Magnetization steps of spins 3/2 on an open chain of 8

All 8 sites have spin s = 3/2. H = Σ J Sᵢ·Sⱼ over 7 bonds:
J = 1 on 1–2, 2–3, 3–4, 4–5, 5–6, 6–7, 7–8
Bound the lowest energy E(S) of each total spin. With M the total Sᶻ, which M are provably the ground state's in H − hM?

Bounds on E(S) are rounded outwards (lower ones down, upper ones up), and the largest ε is rounded up. Gaps, steps and percentages come from the printed numbers.

The polarized state has E(12) = 7×2.25 = 15.75. A magnon Σ uᵢS⁻ᵢ lowers this by ε if εuᵢ = Σⱼ J sⱼ(uᵢ − uⱼ). Here Σⱼ J sⱼ is 1.5 on {1,8} and 3 on {2…7}, which leads to ε(ε − 3)(ε² − 6ε + 9/2)(ε⁴ − 12ε³ + 45ε² − 54ε + 81/8) = 0. The largest ε is the top root of ε⁴ − 12ε³ + 45ε² − 54ε + 81/8, just under 5.7717. With each spin split into 2s spins 1/2, magnons are bosons whose hard cores and SᶻSᶻ repulsion (J > 0) only raise the energy, so E(12 − k) ≥ 15.75 − 5.7717k, and ε is the saturation field.

For S = 2, split H − 0.25M into solvable pieces, whose minima add up to a lower bound. S(A) sums the spins on the sites A, and a ⊗ b → c gives the sizes of two spins and of their sum. M′ is a piece's own M:
  0.25 S₁·S₂ − 0.25M′ is least at 3/2 ⊗ 3/2 → 0: 0.25×(−3.75) − 0.25×0 = −0.9375; likewise S₇·S₈
  0.25 S₃·S₄ − 0.25M′ is least at 3/2 ⊗ 3/2 → 0: 0.25×(−3.75) − 0.25×0 = −0.9375; likewise S₅·S₆
  0.75 S₂·S(1,3) is least at 3/2 ⊗ 3 → 3/2: 0.75×(−6) = −4.5; likewise S₇·S(6,8)
  0.25 S₃·S(2,4) is least at 3/2 ⊗ 3 → 3/2: 0.25×(−6) = −1.5; likewise S₆·S(5,7)
  0.5 S₄·S(3,5) is least at 3/2 ⊗ 3 → 3/2: 0.5×(−6) = −3; likewise S₅·S(4,6)
Bonds in several pieces get their full J: 0.75 + 0.25 = 1 on 1–2, 2–3; 0.5 + 2×0.25 = 1 on 3–4; 2×0.5 = 1 on 4–5 (and bonds equivalent by symmetry). The pieces' fields total 0.25 on every site. The sum is −2×0.9375 − 2×0.9375 − 2×4.5 − 2×1.5 − 2×3 = −21.75, so at M = S, E(S) ≥ −21.75 + 0.25S.

A moment bound minimizes ⟨H⟩ requiring only ⟨O†O⟩ ≥ 0 for spin polynomials O of a given degree (at degree 3, scalars and vectors on connected sites), and that S² acts as S(S+1) in the moments used. From degree 2 it also uses two facts about a sector's lowest state: ⟨[H, Sᵢ·Sⱼ×Sₖ]⟩ = 0, and ⟨[O, [H, O]]⟩ ≥ 0 for O = Σ c Sᵢ·Sⱼ. At S = 2 the sizes are 16 (<0.1 s), 230 (0.2 s) and 432 (0.3 s) moments. Certified bounds on E(S), with the pieces retuned for each S:
S | multiplets | magnons ≥ | pieces ≥ | degree 1 ≥ | degree 2 ≥ | degree 3 ≥ | trial ≤
11 | 7 | 9.978 | 9.750 | 1.228 | 9.807 | 9.977 | 9.979
10 | 28 | 4.206 | 3.750 | −3.680 | 4.462 | 4.672 | 4.710
9 | 84 | −1.566 | −2.250 | −8.089 | −0.334 | −0.104 | −0.032
8 | 202 | −7.337 | −6.750 | −12.011 | −4.607 | −4.366 | −4.274
7 | 406 | −13.109 | −11.250 | −15.453 | −8.375 | −8.132 | −8.028
6 | 700 | −18.881 | −15.250 | −18.418 | −11.651 | −11.415 | −11.304
5 | 1044 | −24.652 | −17.917 | −20.904 | −14.444 | −14.225 | −14.110
4 | 1351 | −30.424 | −20.250 | −22.902 | −16.751 | −16.560 | −16.448
3 | 1505 | −36.196 | −21.000 | −24.400 | −18.542 | −18.390 | −18.294
2 | 1400 | −41.967 | −21.250 | −25.407 | −19.713 | −19.615 | −19.559
1 | 1000 | −47.739 | −21.500 | −25.990 | −20.255 | −20.194 | −20.165
0 | 364 | −53.511 | −21.750 | −26.251 | −20.428 | −20.383 | −20.373

Relative to the spectrum's width, about 15.75 + 20.373 = 36.123, the worst gaps to the trial energies are 92% for magnons (at S = 0), 11% for pieces (at S = 6), 24% for degree 1 (at S = 11), 0.96% for degree 2 (at S = 6) and 0.32% for degree 3 (at S = 5).

M = S is lowest wherever its trial energy − hS is below the lower bound − hS′ of every other spin S′. That proves these steps below saturation:
  M = 0 between h = 0 and −20.194 + 20.373 = 0.179
  M = 1 between h = −20.165 + 20.383 = 0.218 and −19.615 + 20.165 = 0.55
  M = 2 between h = −19.559 + 20.194 = 0.635 and −18.39 + 19.559 = 1.169
  M = 3 between h = −18.294 + 19.615 = 1.321 and −16.56 + 18.294 = 1.734
  M = 4 between h = −16.448 + 18.39 = 1.942 and −14.225 + 16.448 = 2.223
  M = 5 between h = −14.11 + 16.56 = 2.45 and −11.415 + 14.11 = 2.695
  M = 6 between h = −11.304 + 14.225 = 2.921 and −8.132 + 11.304 = 3.172
  M = 7 between h = −8.028 + 11.415 = 3.387 and −4.366 + 8.028 = 3.662
  M = 8 between h = −4.274 + 8.132 = 3.858 and −0.104 + 4.274 = 4.17
  M = 9 between h = −0.032 + 4.366 = 4.334 and 4.672 + 0.032 = 4.704
  M = 10 between h = 4.71 + 0.104 = 4.814 and 9.978 − 4.71 = 5.268
  M = 11 between h = 9.979 − 4.672 = 5.307 and 15.75 − 9.979 = 5.771
The widest of these, at 1/6 of the full M, spans 9.3% of the saturation field. The graph is bipartite, so Lieb–Mattis gives S = 0 at h = 0 without any numerics.